Proving the ground-state spin of a seven-site cluster with 10 bonds as a site energy varies

The seven sites have one orbital each, and the 10 bonds are 1–2–3–4–5, 6–7, 1–6, 1–7, 2–6, 2–7 and 3–5. The Hamiltonian is H = −t Σ hᵢⱼ + Σ εᵢnᵢ + U Σ nᵢ↑nᵢ↓, where hᵢⱼ = Σσ (c†ᵢσ cⱼσ + h.c.) hops along a bond. Here t = 1 and U = 8, so energies are in units of t. The site energy εᵢ is −2 on site 3, and 0 elsewhere.

Let H(λ) be this Hamiltonian with the energy of sites 4 and 5 raised by λ. E(S) is the finite model's lowest energy with seven electrons and total spin S. Which spin is lowest at each point of 4 ≤ λ ≤ 6?

Lower bounds are rounded down, intervals where the spin is proved are rounded inwards, and those that contain a crossing outwards. Percentages come from the printed intervals.

Values on a grid prove nothing in between, but each E is a minimum of functions linear in λ, and so is concave. It therefore lies above the chord through any two lower bounds, between their points, and below the straight line ⟨H(λ)⟩ of any one trial state, whose slope is that state's occupation of the shifted sites. The lower bounds below come from verified Cholesky factorizations (the numbers of multiplets are 784 for S = 1/2 and 392 for S = 3/2; 1.3 s in all), and the lines from the lowest state at each point, rounded upwards.

λ | E(1/2) ≥ | line above E(1/2) | E(3/2) ≥ | line above E(3/2) | other spins ≥
4 | 3.1900 | −3.7883 + 1.7447λ | 3.4980 | −3.0731 + 1.6428λ | 4.6211
5 | 4.8326 | −2.7609 + 1.5188λ | 4.9386 | −1.0305 + 1.1939λ | 6.2706
5.3 | 5.2746 | −2.2852 + 1.4265λ | 5.2741 | −0.2735 + 1.0468λ | 6.6740
5.4 | 5.4156 | −2.1094 + 1.3936λ | 5.3766 | −0.0455 + 1.0042λ | 6.8026
6 | 6.1885 | −0.8769 + 1.1776λ | 5.9168 | 1.0431 + 0.8123λ | 7.5254

The lines above E(1/2) from λ = 4 and 5 meet at λ ≈ 4.54803, at a height of 4.1466. The nearest rival chord, under E(3/2), is at 4.2875 there and clears both ends too, so S = 1/2 on that whole interval. Between λ = 5 and 5.3, the chord under E(3/2) minus the line −2.7609 + 1.5188λ above E(1/2) goes from 0.1055 to −0.01464, which gives S = 1/2 from 5 up to 5.263. Between λ = 5.4 and 5.3, the chord under E(1/2) minus the line −0.0455 + 1.0042λ above E(3/2) goes from 0.03842 to −0.00216, which gives S = 3/2 from 5.4 down to 5.306. The points were chosen one at a time, each near the middle of a long stretch that was still open. Using every interval's chords and the lines from its two ends, they decide this much:

point added | proved | share of the range left open
4 and 6 | S = 1/2 on (4, 4.57); S = 3/2 on (5.61, 6) | 52%
5 | S = 1/2 on (4, 5.19); S = 3/2 on (5.51, 6) | 16%
5.4 | S = 1/2 on (4, 5.267); S = 3/2 on (5.316, 6) | 2.5%
5.3 | S = 1/2 on (4, 5.296); S = 3/2 on (5.3, 6) | 0.20%

The doublet and the quartet cross somewhere in 5.296 ≤ λ ≤ 5.300. At λ = 5.3 their lines' slopes are 1.4265 and 1.0468, so raising λ favours the quartet.